Which importance score picks the best cubic operators

Example 1: the molecule CH₅NS (SMILES NCS), in STO-3G

The molecule CH₅NS (SMILES NCS). Its nuclei are fixed at these points, in Å:
N −0.267 −1.668 0
C 0.624 −0.579 0
S −0.223 1.119 0
H4 −0.853 −1.687 −0.826
H5 −0.853 −1.687 0.826
H6 1.244 −0.597 0.897
H7 1.244 −0.597 −0.897
H8 0.903 1.821 0
We keep 20 electrons in 17 localized RHF/STO-3G orbitals, and freeze 14 core electrons. Filled in Hartree–Fock: 1 = sp(N), 2 = σ(N–C), 3 = σ(N–H4), 4 = σ(N–H5), 5 = σ(C–S), 6 = σ(C–H6), 7 = σ(C–H7), 8 = sp(S), 9 = p(S), 10 = σ(S–H8). Empty: 11 = σ*(N–C), 12 = σ*(N–H4), 13 = σ*(N–H5), 14 = σ*(C–S), 15 = σ*(C–H6), 16 = σ*(C–H7), 17 = σ*(S–H8).

H is the Hamiltonian in these orbitals, defined by its integrals rounded to doubles, and E₀ is its lowest singlet energy, in this finite basis and not the continuum. Energies are in millihartree, measured from the Hartree–Fock energy, rounded to −487.19556 hartree. Hartree–Fock means the solution that our iterations reach, which need not be the lowest. Bounds are proved, rounding errors included, and other numbers are only computed. The bounds are rounded outwards, and the windows between them come from the printed numbers. A solve can stop short of its optimum, usually by under 0.1 millihartree, so two solves of the same program can differ slightly.

A lower bound L comes from a semidefinite program that writes H − L as a sum of squares, plus terms that vanish at this electron number and spin. The P, Q and G conditions supply the squares O†O in which O is a sum of terms a_p a_q (P), of terms a†_p a†_q (Q), or of terms a†_p a_q and a constant (G). The T2′ condition supplies (C + u)†(C + u) + (C + v)(C + v)†, whose three-body parts cancel. Here C is a sum of cubic terms a†_p a_q a_r, and u and v are sums of single annihilators. We use the doublet part of T2′, in which C has spin ½ and is a sum of terms E_pq a_r, where E_pq = a†_p↑ a_q↑ + a†_p↓ a_q↓. The dual program minimizes the energy over one- and two-electron density matrices that give the vanishing terms a zero mean and no allowed square a negative one. No real state need have these relaxed density matrices. A square's mean is a quadratic form in its coefficients, so each condition says that this form's matrix has no negative eigenvalue. To write it, we normal-order the terms with respect to Hartree–Fock, and count distinct products of spin-orbital operators as orthonormal.

An upper bound comes from a trial state, for which we try two or more choices of orbitals and starting point, suggested by a rough solve with T2′, and keep the most promising. Apart from the bound, we compute the state's second-order perturbation correction, from a random sample of its terms if there are too many to sum.

A selected-CI trial state of about 1 million determinants in localized orbitals gives E₀ ≤ −164.2, and second-order perturbation theory would lower its energy by 0.03. P, Q and G give E₀ ≥ −212.2, so the window between the bounds is 48.0 wide.

The whole T2′ matrix has rows for 17³ = 4913 index triples pqr. It gives E₀ ≥ −165.4, a window of 1.2. We now start from no triples, and add them in batches. In each round every score below proposes the remaining triples that it ranks highest, we solve with each proposal, and we keep the one that gains most. The batches' sizes are drawn at random, first as 2% to 4% of all triples and then as 45% to 90% of those that we have, and rounded to one figure. We stop once we have 97% of the whole matrix's gain, or when the next batch, before rounding, would take us past 70% of its triples. The triples pqr and prq go together, with the larger of their scores. We work out the scores with energies in hartree, and add 10⁻⁷ d_p d_q d_r to break ties. Here d_p is how far the trial state's occupation of p lies from Hartree–Fock's, and Γ_ps,qr = Σ_στ ⟨a†_pσ a†_sτ a_rτ a_qσ⟩ is the two-electron density matrix.
- median change: the median of d_p, d_q and d_r.
- occupied indices: how many of p, q and r are occupied in Hartree–Fock.
- occupied annihilators: how many of q and r are occupied in Hartree–Fock.
- amplitudes: the sum over s of the squared first-order amplitude (pq|sr)/(|f_p − f_q| + |f_s − f_r|), with f the diagonal of the spin-averaged Fock matrix, when q and r are occupied and p and s empty or the reverse.
- relaxed Γ: the sum of Γ_ps,qr² over s in the present relaxed density matrices, for p and s different from q and r.
- discrepancy: the sum over s of the squared difference between the present relaxed Γ_ps,qr and the trial state's.

In order of the orbitals, d = 0.009, 0.022, 0.021, 0.021, 0.039, 0.023, 0.023, 0.010, 0.002, 0.026, 0.024, 0.023, 0.023, 0.049, 0.023, 0.023, 0.031.

Before trying a change, we find the lowest and the fifth-lowest eigenvalue of the enlarged T2′ matrix at the present relaxed density matrices, in thousandths. A negative eigenvalue is a violation, and any above −0.05 is shown as 0. For each proposal we also give its two highest triples, and its commonest patterns. A pattern such as e†ff says that p is an empty valence orbital and q and r are filled.

Round 1, with a batch of at most 100 triples.
score | highest triples | patterns | lowest eigenvalue | fifth
median change | (14,14,14) (5,14,14) | e†fe 44%, f†ee 22%, e†ee 19% | −2.0 | 0
occupied indices | (5,5,5) (5,10,5) | f†ff 100% | 0 | 0
occupied annihilators | (14,5,5) (5,5,5) | e†ff 68%, f†ff 32% | 0 | 0
amplitudes | (5,14,14) (14,5,5) | f†ee 50%, e†ff 50% | −4.5 | −0.6
relaxed Γ | (5,14,14) (14,5,5) | f†ee 54%, e†ff 46% | −5.1 | −2.0
discrepancy | (14,3,1) (14,4,1) | e†ff 36%, f†ee 28%, f†ff 18% | −2.1 | 0
Gains (here and below, from the unrounded bounds), largest first: relaxed Γ 1.9, amplitudes 1.3, discrepancy 0.14, median change 0.05, occupied indices 0.00, occupied annihilators 0.00.
The best proposal makes 100 triples and gives E₀ ≥ −210.3, a window of 46.1.

Round 2, with a batch of at most 50 triples.
score | highest triples | patterns | lowest eigenvalue | fifth
median change | (14,14,14) (14,14,5) | e†fe 41%, e†ee 39%, f†ee 16% | −3.4 | −1.1
occupied indices | (5,5,5) (5,10,5) | f†ff 100% | −1.9 | −0.4
occupied annihilators | (5,5,5) (17,5,5) | e†ff 62%, f†ff 38% | −1.7 | −0.5
amplitudes | (12,4,3) (13,4,3) | e†ff 54%, f†ee 46% | −2.5 | −1.4
relaxed Γ | (1,14,14) (11,7,6) | e†ff 56%, f†ee 44% | −4.8 | −2.1
discrepancy | (14,7,1) (9,9,1) | f†ff 36%, f†fe 36%, e†ff 20% | −3.2 | −1.6
Gains, largest first: relaxed Γ 2.7, amplitudes 2.0, median change 1.5, discrepancy 1.1, occupied indices 0.60, occupied annihilators 0.60.
The best proposal makes 150 triples and gives E₀ ≥ −207.6, a window of 43.4.

Round 3, with a batch of at most 100 triples.
score | highest triples | patterns | lowest eigenvalue | fifth
median change | (14,14,14) (14,14,5) | e†fe 44%, f†fe 24%, e†ee 19% | −4.2 | −2.8
occupied indices | (5,5,5) (5,10,5) | f†ff 100% | −4.4 | −1.3
occupied annihilators | (5,5,5) (17,5,5) | e†ff 64%, f†ff 36% | −3.2 | −1.9
amplitudes | (9,14,14) (7,16,15) | e†ff 53%, f†ee 47% | −6.6 | −3.7
relaxed Γ | (2,15,14) (14,7,2) | f†ee 54%, e†ff 46% | −7.6 | −3.8
discrepancy | (9,9,1) (2,2,1) | f†fe 36%, e†ff 32%, f†ff 18% | −5.4 | −2.4
Gains, largest first: amplitudes 9.1, relaxed Γ 7.9, median change 3.4, discrepancy 2.4, occupied indices 2.0, occupied annihilators 2.0.
The best proposal makes 250 triples and gives E₀ ≥ −198.5, a window of 34.3.

Round 4, with a batch of at most 100 triples.
score | highest triples | patterns | lowest eigenvalue | fifth
median change | (14,14,14) (14,14,5) | e†fe 44%, f†fe 30%, e†ee 19% | −5.3 | −3.6
occupied indices | (5,5,5) (5,10,5) | f†ff 100% | −3.8 | −1.6
occupied annihilators | (5,5,5) (5,10,5) | e†ff 52%, f†ff 48% | −4.1 | −1.4
amplitudes | (8,16,14) (8,15,14) | e†ff 58%, f†ee 42% | −6.7 | −2.1
relaxed Γ | (15,7,2) (2,15,14) | f†ee 66%, e†ff 34% | −8.3 | −3.0
discrepancy | (15,7,2) (14,7,2) | e†ff 34%, f†ee 30%, f†ff 18% | −6.4 | −3.4
Gains, largest first: relaxed Γ 6.5, amplitudes 6.2, discrepancy 4.5, median change 3.6, occupied annihilators 2.1, occupied indices 1.5.
The best proposal makes 350 triples and gives E₀ ≥ −191.9, a window of 27.7.

Round 5, with a batch of at most 200 triples.
score | highest triples | patterns | lowest eigenvalue | fifth
median change | (14,14,14) (14,14,5) | e†fe 31%, e†ee 26%, f†fe 25% | −7.0 | −4.8
occupied indices | (5,5,5) (5,10,5) | f†ff 100% | −4.5 | −2.5
occupied annihilators | (5,5,5) (5,10,5) | f†ff 60%, e†ff 40% | −3.6 | −2.0
amplitudes | (8,16,14) (8,15,14) | e†ff 59%, f†ee 41% | −3.5 | −2.0
relaxed Γ | (7,15,13) (1,15,14) | e†ff 54%, f†ee 46% | −4.0 | −3.0
discrepancy | (2,2,1) (9,9,1) | e†ff 29%, f†ee 25%, f†fe 23% | −5.8 | −3.6
Gains, largest first: amplitudes 4.9, relaxed Γ 4.6, discrepancy 4.3, median change 4.1, occupied annihilators 1.5, occupied indices 1.4.
The best proposal makes 549 triples and gives E₀ ≥ −187.0, a window of 22.8.

Round 6, with a batch of at most 300 triples.
score | highest triples | patterns | lowest eigenvalue | fifth
median change | (14,14,14) (14,14,5) | e†fe 33%, f†fe 25%, e†ee 23% | −8.6 | −6.3
occupied indices | (5,5,5) (5,10,5) | f†ff 100% | −6.0 | −4.2
occupied annihilators | (5,5,5) (5,10,5) | f†ff 57%, e†ff 43% | −4.2 | −2.4
amplitudes | (15,9,6) (16,9,7) | e†ff 66%, f†ee 34% | −2.5 | −1.4
relaxed Γ | (11,10,9) (1,17,13) | e†ff 47%, f†ee 41% | −3.4 | −2.4
discrepancy | (11,10,9) (9,9,1) | f†fe 25%, e†ff 23%, f†ff 22% | −8.5 | −5.5
Gains, largest first: discrepancy 5.8, median change 4.5, relaxed Γ 3.0, occupied indices 2.9, amplitudes 2.1, occupied annihilators 1.6.
The best proposal makes 848 triples and gives E₀ ≥ −181.2, a window of 17.0.

Round 7, with a batch of at most 500 triples.
score | highest triples | patterns | lowest eigenvalue | fifth
median change | (14,14,14) (14,14,5) | f†fe 32%, e†fe 30%, f†ff 17% | −5.1 | −4.1
occupied indices | (5,5,5) (5,10,5) | f†ff 100% | −3.8 | −2.8
occupied annihilators | (5,5,5) (5,10,5) | f†ff 68%, e†ff 32% | −3.6 | −2.7
amplitudes | (17,1,1) (15,4,2) | e†ff 68%, f†ee 32% | −0.8 | −0.6
relaxed Γ | (16,14,7) (15,14,6) | e†ff 48%, f†ee 25%, f†fe 12% | −2.5 | −1.6
discrepancy | (5,5,2) (14,14,3) | e†ff 27%, f†ff 23%, f†fe 21% | −4.9 | −4.1
Gains, largest first: discrepancy 7.5, relaxed Γ 3.9, median change 3.3, occupied indices 3.0, occupied annihilators 2.9, amplitudes 1.5.
The best proposal makes 1348 triples and gives E₀ ≥ −173.7, a window of 9.5.

Round 8, with a batch of at most 800 triples.
score | highest triples | patterns | lowest eigenvalue | fifth
median change | (17,14,14) (11,14,14) | e†fe 37%, f†fe 28%, e†ee 19% | −3.1 | −2.0
occupied indices | (10,5,5) (7,5,5) | f†ff 100% | −1.2 | −0.9
occupied annihilators | (10,5,5) (13,5,5) | f†ff 77%, e†ff 23% | −1.3 | −1.0
amplitudes | (17,1,1) (15,4,2) | e†ff 27%, e†fe 26%, f†fe 16% | −3.1 | −2.1
relaxed Γ | (15,14,6) (16,14,7) | f†fe 28%, e†fe 28%, e†ff 21% | −3.6 | −2.6
discrepancy | (11,11,10) (11,11,3) | f†fe 33%, e†fe 22%, e†ff 20% | −3.5 | −2.7
Gains, largest first: discrepancy 5.7, relaxed Γ 5.4, median change 3.2, amplitudes 2.8, occupied annihilators 1.6, occupied indices 1.3.
The best proposal makes 2147 triples and gives E₀ ≥ −168.0, a window of 3.8.

So 44% of the triples gain 44.2 of the possible 46.8, or 94%.

Example 2: cyanoacetylene with its C1–C2–C3 angle at 165°, in STO-3G

The definitions and methods carry over from above, with every symbol now referring to this example.

Cyanoacetylene (C₃HN, SMILES C#CC#N, with its heavy atoms numbered from the left), with its C1–C2–C3 angle set to 165°. Its nuclei are fixed at these points, in Å:
C1 0.775 1.642 0
C2 0.112 0.637 0
C3 −0.319 −0.659 0
N −0.681 −1.748 0
H 1.353 2.518 0
We keep 18 electrons in 17 localized RHF/STO-3G orbitals, and freeze 8 core electrons. Filled in Hartree–Fock: 1 = σ(C1–C2), 2 = π(C1–C2), 3 = πz(C1–C2), 4 = σ(C1–H), 5 = σ(C2–C3), 6 = σ(C3–N), 7 = πz(C3–N), 8 = π(C3–N), 9 = sp(N). Empty: 10 = σ*(C1–C2), 11 = π*(C1–C2), 12 = πz*(C1–C2), 13 = σ*(C1–H), 14 = σ*(C2–C3), 15 = σ*(C3–N), 16 = πz*(C3–N), 17 = π*(C3–N).

Energies are in millihartree, measured from the Hartree–Fock energy, rounded to −166.40226 hartree.

A selected-CI trial state of about 2 million determinants in localized orbitals gives E₀ ≤ −316.0, and second-order perturbation theory would lower its energy by 0.06. P, Q and G give E₀ ≥ −393.2, so the window between the bounds is 77.2 wide.

The whole T2′ matrix has rows for 17³ = 4913 index triples pqr. It gives E₀ ≥ −320.5, a window of 4.5. We now start from no triples, and add them in batches.
- exchange: the exchange integral (pq|qp) times d_r.
- eigenvectors: the squared coefficient of the triple in the ten lowest eigenvectors of the whole T2′ matrix at the present relaxed density matrices, each weighted by the size of its eigenvalue, and averaged over pqr and prq.
- weighted eigenvectors: the triple's diagonal element in the whole T2′ matrix at the present relaxed density matrices, times its squared coefficient in the ten lowest eigenvectors, each weighted by the size of its eigenvalue, and averaged over pqr and prq.
- random: a random number.

In order of the orbitals, d = 0.019, 0.088, 0.086, 0.021, 0.021, 0.016, 0.077, 0.077, 0.013, 0.019, 0.089, 0.086, 0.021, 0.021, 0.020, 0.081, 0.081.

Round 1, with a batch of at most 100 triples.
score | highest triples | patterns | lowest eigenvalue | fifth
occupied indices | (2,2,2) (2,3,2) | f†ff 100% | 0 | 0
exchange | (9,11,9) (9,9,2) | f†fe 32%, f†ff 28%, e†ee 24% | −0.5 | 0
discrepancy | (17,3,2) (16,3,2) | f†ff 36%, f†fe 28%, e†ff 28% | −3.1 | 0
eigenvectors | (17,17,3) (16,16,2) | f†fe 32%, e†fe 30%, e†ee 12% | −12.5 | −5.3
weighted eigenvectors | (11,2,2) (12,3,3) | e†ff 47%, f†ee 33%, e†fe 12% | −8.2 | 0
random | (2,17,14) (10,8,5) | e†fe 30%, f†fe 26%, e†ff 16% | 0 | 0
Gains (here and below, from the unrounded bounds), largest first: weighted eigenvectors 0.58, eigenvectors 0.17, discrepancy 0.04, occupied indices 0.02, exchange 0.02, random 0.02.
The best proposal makes 100 triples and gives E₀ ≥ −392.6, a window of 76.6.

Round 2, with a batch of at most 60 triples.
score | highest triples | patterns | lowest eigenvalue | fifth
occupied indices | (2,2,2) (2,3,2) | f†ff 100% | −4.0 | −1.3
exchange | (9,11,9) (9,9,2) | f†fe 37%, f†ff 30%, e†fe 17% | −6.0 | −0.7
discrepancy | (3,3,2) (2,3,2) | f†ff 53%, e†ff 33%, f†fe 13% | −7.7 | −1.9
eigenvectors | (17,16,2) (16,17,3) | f†fe 40%, e†fe 30%, e†ee 17% | −13.8 | −6.5
weighted eigenvectors | (7,17,12) (3,16,11) | f†ee 47%, e†ff 43% | −8.1 | −2.4
random | (5,12,8) (14,4,1) | e†fe 33%, f†fe 30%, e†ff 17% | −4.1 | 0
Gains, largest first: weighted eigenvectors 1.4, exchange 1.0, eigenvectors 0.88, discrepancy 0.64, occupied indices 0.32, random 0.10.
The best proposal makes 160 triples and gives E₀ ≥ −391.2, a window of 75.2.

Round 3, with a batch of at most 90 triples.
score | highest triples | patterns | lowest eigenvalue | fifth
occupied indices | (2,2,2) (2,3,2) | f†ff 100% | −6.3 | −3.1
exchange | (9,11,9) (9,9,2) | f†ff 31%, f†fe 31%, e†ee 20% | −6.7 | −3.5
discrepancy | (2,3,2) (3,3,2) | f†ff 49%, f†fe 40%, e†ff 11% | −8.4 | −4.6
eigenvectors | (12,17,7) (16,16,16) | e†fe 38%, e†ee 28%, f†fe 20% | −14.5 | −8.8
weighted eigenvectors | (17,2,2) (16,3,3) | e†ff 46%, f†ee 27%, e†ee 13% | −9.6 | −5.5
random | (17,17,5) (5,15,9) | f†fe 27%, e†fe 22%, f†ff 16% | −3.9 | −1.2
Gains, largest first: weighted eigenvectors 4.5, exchange 2.9, discrepancy 2.5, eigenvectors 1.9, random 1.2, occupied indices 0.88.
The best proposal makes 249 triples and gives E₀ ≥ −386.7, a window of 70.7.

Round 4, with a batch of at most 100 triples.
score | highest triples | patterns | lowest eigenvalue | fifth
occupied indices | (2,2,2) (2,3,2) | f†ff 100% | −4.2 | −3.1
exchange | (9,11,9) (9,9,2) | f†fe 32%, f†ff 28%, e†ee 24% | −9.5 | −6.6
discrepancy | (3,3,2) (2,3,2) | f†ff 52%, f†fe 34%, e†ff 14% | −8.4 | −6.7
eigenvectors | (17,17,11) (16,16,12) | e†ee 36%, f†ff 32%, e†fe 18% | −13.1 | −9.5
weighted eigenvectors | (17,17,11) (1,10,10) | e†ff 41%, f†ee 24%, e†ee 17% | −12.5 | −7.8
random | (16,17,12) (15,15,5) | f†fe 32%, e†ff 16%, e†fe 16% | −6.1 | −2.0
Gains, largest first: weighted eigenvectors 9.7, exchange 4.9, eigenvectors 4.6, discrepancy 3.8, random 1.8, occupied indices 1.4.
The best proposal makes 348 triples and gives E₀ ≥ −377.0, a window of 61.0.

Round 5, with a batch of at most 200 triples.
score | highest triples | patterns | lowest eigenvalue | fifth
occupied indices | (2,3,2) (3,2,2) | f†ff 100% | −5.4 | −3.0
exchange | (9,11,9) (9,9,2) | f†fe 28%, f†ff 28%, e†ee 22% | −12.5 | −10.6
discrepancy | (2,3,2) (3,3,2) | f†fe 42%, f†ff 34%, e†ff 20% | −10.8 | −7.7
eigenvectors | (5,5,2) (3,11,3) | f†ff 27%, e†ee 27%, f†fe 24% | −13.5 | −10.6
weighted eigenvectors | (13,3,3) (13,2,2) | e†ff 28%, f†ee 24%, e†fe 15% | −12.0 | −8.9
random | (2,12,8) (7,9,4) | f†fe 28%, e†fe 22%, f†ff 20% | −4.7 | −3.0
Gains, largest first: weighted eigenvectors 14.8, eigenvectors 10.5, exchange 7.3, discrepancy 7.1, random 3.9, occupied indices 3.3.
The best proposal makes 547 triples and gives E₀ ≥ −362.2, a window of 46.2.

Round 6, with a batch of at most 400 triples.
score | highest triples | patterns | lowest eigenvalue | fifth
occupied indices | (3,2,2) (3,3,3) | f†ff 100% | −4.5 | −3.7
exchange | (9,11,9) (9,9,2) | f†fe 34%, e†fe 25%, f†ff 19% | −9.1 | −7.0
discrepancy | (2,9,2) (7,8,7) | f†fe 39%, f†ff 24%, e†ff 17% | −8.9 | −6.8
eigenvectors | (9,9,7) (15,15,12) | f†fe 37%, e†fe 23%, f†ff 22% | −11.1 | −9.7
weighted eigenvectors | (1,12,12) (17,17,15) | f†fe 24%, f†ff 19%, e†fe 16% | −11.2 | −9.6
random | (7,7,4) (6,10,6) | f†fe 30%, e†fe 28%, f†ff 19% | −6.2 | −3.4
Gains, largest first: weighted eigenvectors 17.3, eigenvectors 15.9, exchange 15.6, discrepancy 15.6, random 5.4, occupied indices 4.4.
The best proposal makes 946 triples and gives E₀ ≥ −344.9, a window of 28.9.

Round 7, with a batch of at most 800 triples.
score | highest triples | patterns | lowest eigenvalue | fifth
occupied indices | (7,2,2) (2,7,3) | f†ff 77%, f†fe 19% | −5.0 | −3.9
exchange | (9,11,9) (9,9,2) | f†fe 32%, e†fe 29%, f†ff 19% | −8.3 | −6.0
discrepancy | (9,9,3) (3,9,3) | f†fe 28%, e†ff 21%, f†ee 19% | −9.8 | −5.7
eigenvectors | (1,5,1) (5,5,1) | e†fe 32%, f†fe 32%, f†ff 18% | −12.3 | −7.7
weighted eigenvectors | (7,11,3) (8,5,5) | f†fe 27%, e†fe 27%, f†ff 15% | −12.8 | −8.0
random | (15,14,9) (13,13,12) | f†fe 30%, e†fe 26%, f†ff 14% | −5.2 | −2.9
Gains, largest first: weighted eigenvectors 19.5, eigenvectors 17.3, exchange 15.3, discrepancy 15.1, occupied indices 6.9, random 6.8.
The best proposal makes 1745 triples and gives E₀ ≥ −325.4, a window of 9.4.

Round 8, with a batch of at most 1000 triples.
score | highest triples | patterns | lowest eigenvalue | fifth
occupied indices | (7,3,3) (3,8,8) | f†ff 50%, f†fe 37%, e†ff 13% | −1.4 | −1.1
exchange | (9,12,9) (6,11,6) | f†fe 31%, e†fe 28%, f†ff 15% | −1.6 | −1.3
discrepancy | (9,9,3) (1,16,1) | e†fe 27%, f†fe 26%, e†ff 18% | −2.7 | −2.1
eigenvectors | (2,13,4) (11,13,4) | f†fe 41%, e†fe 31%, f†ff 18% | −3.2 | −2.4
weighted eigenvectors | (11,10,1) (8,15,6) | f†fe 34%, e†fe 26%, f†ff 16% | −3.4 | −2.5
random | (7,14,10) (3,9,3) | f†fe 30%, e†fe 25%, f†ff 16% | −1.4 | −1.1
Gains, largest first: weighted eigenvectors 4.1, discrepancy 3.8, eigenvectors 3.5, exchange 2.8, random 2.0, occupied indices 1.4.
The best proposal makes 2745 triples and gives E₀ ≥ −321.3, a window of 5.3.

So 56% of the triples gain 71.9 of the possible 72.7, or 99%.

Example 3: the thiocyanate ion with its N–C bond stretched to 1.90 Å, in 6-31G

The definitions and methods carry over from above, with every symbol now referring to this example.

The thiocyanate ion (CNS⁻, SMILES N#C[S-]), with its N–C bond stretched from 1.16 to 1.90 Å. Its nuclei are fixed at these points, in Å:
N 0 0 2.335
C 0 0 0.435
S 0 0 −1.185
We keep 16 electrons in 24 localized RHF/6-31G orbitals, and freeze 14 core electrons. Filled in Hartree–Fock: 1 = s(N), 2 = σ(N–C), 3 = πx(N–C), 4 = πy(N–C), 5 = σ(C–S), 6 = πx(C–S), 7 = πy(C–S), 8 = s(S). Empty: 9 = σ*(N–C), 10 = πx*(N–C–S), 11 = πy*(N–C–S), 12 = σ*(C–S). Outer (empty, and beyond the valence shells): 13–16 = s, px, py, pz on N; 17–20 = s, px, py, pz on C; 21–24 = s, px, py, pz on S.

Energies are in millihartree, measured from the Hartree–Fock energy, rounded to −489.49499 hartree.

A selected-CI trial state of about 500,000 determinants in natural orbitals gives E₀ ≤ −354.5, and second-order perturbation theory would lower its energy by 6.1. P, Q and G give E₀ ≥ −465.2, so the window between the bounds is 110.7 wide.

The whole T2′ matrix has rows for 24³ = 13824 index triples pqr. It gives E₀ ≥ −371.4, a window of 16.9. We now start from no triples, and add them in batches.
- median change: the median of d_p, d_q and d_r.
- amplitudes: the sum over s of the squared first-order amplitude (pq|sr)/(|f_p − f_q| + |f_s − f_r|), with f the diagonal of the spin-averaged Fock matrix, when q and r are occupied and p and s empty or the reverse.
- relaxed Γ: the sum of Γ_ps,qr² over s in the present relaxed density matrices, for p and s different from q and r.
- trial Γ: the sum of Γ_ps,qr² over s in the trial state, for p and s different from q and r.
- weighted eigenvectors: the triple's diagonal element in the whole T2′ matrix at the present relaxed density matrices, times its squared coefficient in the ten lowest eigenvectors, each weighted by the size of its eigenvalue, and averaged over pqr and prq.

In order of the orbitals, d = 0.029, 0.184, 0.256, 0.256, 0.060, 0.038, 0.038, 0.022, 0.220, 0.267, 0.267, 0.034, 0.009, 0.012, 0.012, 0.004, 0.005, 0.007, 0.007, 0.003, 0.008, 0.010, 0.010, 0.005.

A pattern such as e†ff says that p is an empty valence orbital and q and r are filled, and o is outer.

Round 1, with a batch of at most 400 triples.
score | highest triples | patterns | lowest eigenvalue | fifth
median change | (11,11,11) (10,11,11) | e†eo 24%, e†fe 20%, f†fe 14% | −18.4 | −0.4
occupied indices | (4,4,4) (3,4,4) | f†ff 100% | −10.1 | −1.0
amplitudes | (10,3,3) (11,4,4) | e†ff 27%, f†eo 22%, o†ff 21% | −28.2 | −2.8
relaxed Γ | (3,10,9) (4,11,9) | e†ff 30%, f†ee 20%, o†ff 16% | −28.7 | −7.0
trial Γ | (4,11,9) (3,10,9) | e†ff 26%, o†ff 18%, f†ee 18% | −22.3 | −2.1
discrepancy | (3,4,3) (4,4,3) | f†ff 26%, f†fe 26%, e†ff 19% | −31.8 | −10.9
weighted eigenvectors | (2,11,11) (2,10,10) | e†ff 20%, f†ee 18%, f†fe 18% | −42.5 | −20.9
Gains (here and below, from the unrounded bounds), largest first: weighted eigenvectors 10.2, discrepancy 7.4, relaxed Γ 6.7, amplitudes 4.9, trial Γ 3.6, median change 0.65, occupied indices 0.24.
The best proposal makes 399 triples and gives E₀ ≥ −455.0, a window of 100.5.

Round 2, with a batch of at most 300 triples.
score | highest triples | patterns | lowest eigenvalue | fifth
median change | (12,11,11) (11,11,1) | e†eo 32%, o†ee 16%, f†fe 13% | −7.0 | −3.3
occupied indices | (3,4,4) (4,3,3) | f†ff 100% | −10.2 | −6.3
amplitudes | (15,4,3) (14,4,3) | f†eo 35%, o†ff 30%, f†oo 16% | −9.5 | −6.0
relaxed Γ | (5,11,9) (5,10,9) | o†ff 25%, f†eo 24%, e†ff 21% | −11.3 | −8.2
trial Γ | (5,11,9) (5,10,9) | o†ff 28%, f†eo 27%, e†ff 15% | −10.0 | −6.7
discrepancy | (6,6,3) (7,7,4) | f†ff 37%, f†fe 24%, e†ff 16% | −15.5 | −11.0
weighted eigenvectors | (4,4,1) (3,3,1) | f†eo 24%, f†fe 17%, f†ff 11% | −20.1 | −10.4
Gains, largest first: weighted eigenvectors 12.9, discrepancy 10.8, relaxed Γ 10.0, amplitudes 8.8, trial Γ 8.4, occupied indices 3.1, median change 1.6.
The best proposal makes 698 triples and gives E₀ ≥ −442.1, a window of 87.6.

Round 3, with a batch of at most 500 triples.
score | highest triples | patterns | lowest eigenvalue | fifth
median change | (12,11,11) (11,15,11) | e†eo 19%, f†fe 12% | −4.2 | −2.5
occupied indices | (3,4,4) (2,4,4) | f†ff 87% | −11.8 | −6.4
amplitudes | (22,6,6) (23,7,7) | o†ff 35%, f†eo 32%, f†oo 19% | −9.5 | −5.2
relaxed Γ | (5,10,9) (23,7,6) | f†eo 32%, o†ff 30%, e†ff 12% | −11.9 | −7.8
trial Γ | (5,10,9) (23,7,6) | f†eo 28%, o†ff 27%, e†ff 11% | −8.1 | −6.8
discrepancy | (6,6,3) (1,3,1) | f†ff 21%, f†eo 21%, o†ff 20% | −15.4 | −10.9
weighted eigenvectors | (8,23,11) (8,22,10) | f†eo 27%, f†ff 16%, f†fe 10% | −20.4 | −13.9
Gains, largest first: weighted eigenvectors 21.6, discrepancy 17.0, relaxed Γ 15.8, trial Γ 12.3, amplitudes 11.8, occupied indices 7.7, median change 2.5.
The best proposal makes 1197 triples and gives E₀ ≥ −420.5, a window of 66.0.

Round 4, with a batch of at most 1000 triples.
score | highest triples | patterns | lowest eigenvalue | fifth
median change | (11,15,11) (15,11,11) | e†eo 17%, o†fe 13%, e†fo 12% | −4.6 | −3.6
occupied indices | (3,4,4) (2,4,3) | f†ff 36%, f†fe 27%, f†fo 19% | −6.6 | −4.9
amplitudes | (4,15,14) (4,15,10) | o†ff 38%, f†oo 28%, f†eo 26% | −5.4 | −3.9
relaxed Γ | (5,10,9) (22,7,6) | o†ff 28%, f†eo 20%, f†oo 15% | −6.7 | −5.3
trial Γ | (5,10,9) (23,7,6) | o†ff 25%, f†oo 14%, f†eo 14% | −6.5 | −5.0
discrepancy | (1,4,1) (8,8,4) | o†ff 23%, f†fo 14%, f†eo 14% | −8.9 | −7.0
weighted eigenvectors | (5,10,9) (4,13,13) | f†eo 14%, o†ff 11%, f†fo 10% | −11.9 | −9.1
Gains, largest first: relaxed Γ 15.8, discrepancy 15.8, weighted eigenvectors 14.7, trial Γ 14.2, amplitudes 10.8, occupied indices 5.5, median change 4.4.
The best proposal makes 2196 triples and gives E₀ ≥ −404.6, a window of 50.1.

Round 5, with a batch of at most 2000 triples.
score | highest triples | patterns | lowest eigenvalue | fifth
median change | (11,15,11) (15,11,11) | f†fo 20%, e†fo 14%, o†fe 13% | −6.5 | −5.3
occupied indices | (3,4,4) (2,4,3) | f†fo 51%, f†ff 17%, f†fe 15% | −7.7 | −5.7
amplitudes | (10,4,4) (11,6,6) | f†oo 35%, o†ff 15%, f†eo 11% | −5.5 | −3.7
relaxed Γ | (23,6,6) (22,7,7) | f†oo 20%, f†fo 13%, o†ff 12% | −8.2 | −6.5
trial Γ | (10,4,4) (3,19,14) | f†oo 16%, f†fo 14%, e†fo 12% | −6.9 | −5.3
discrepancy | (1,4,1) (1,3,1) | f†fo 20%, f†oo 13%, o†fe 10% | −10.1 | −8.5
weighted eigenvectors | (8,8,1) (5,5,4) | f†fo 19%, e†fo 11% | −11.4 | −9.7
Gains, largest first: weighted eigenvectors 21.8, discrepancy 19.7, relaxed Γ 15.2, trial Γ 14.8, median change 9.5, amplitudes 7.1, occupied indices 7.0.
The best proposal makes 4196 triples and gives E₀ ≥ −382.8, a window of 28.3.

Round 6, with a batch of at most 2000 triples.
score | highest triples | patterns | lowest eigenvalue | fifth
median change | (17,11,11) (24,11,11) | f†fo 28%, o†fe 14%, e†fo 13% | −1.0 | −0.6
occupied indices | (2,4,3) (3,4,2) | f†fo 53%, o†ff 18% | −0.6 | −0.5
amplitudes | (10,4,4) (16,7,2) | f†oo 29%, o†ff 13% | −0.7 | −0.5
relaxed Γ | (14,6,1) (15,7,1) | f†oo 24%, f†fo 15%, o†fo 12% | −1.8 | −1.4
trial Γ | (10,4,4) (6,22,19) | f†oo 20%, f†fo 17%, o†fo 13% | −1.8 | −1.3
discrepancy | (6,3,1) (18,7,4) | f†oo 20%, o†fo 17%, f†fo 16% | −2.5 | −1.9
weighted eigenvectors | (13,13,1) (13,15,4) | o†fo 25%, f†fo 12%, o†eo 11% | −3.3 | −2.4
Gains, largest first: weighted eigenvectors 9.2, discrepancy 8.4, relaxed Γ 5.9, trial Γ 5.9, occupied indices 2.6, median change 2.4, amplitudes 2.2.
The best proposal makes 6196 triples and gives E₀ ≥ −373.6, a window of 19.1.

So 45% of the triples gain 91.6 of the possible 93.8, or 98%.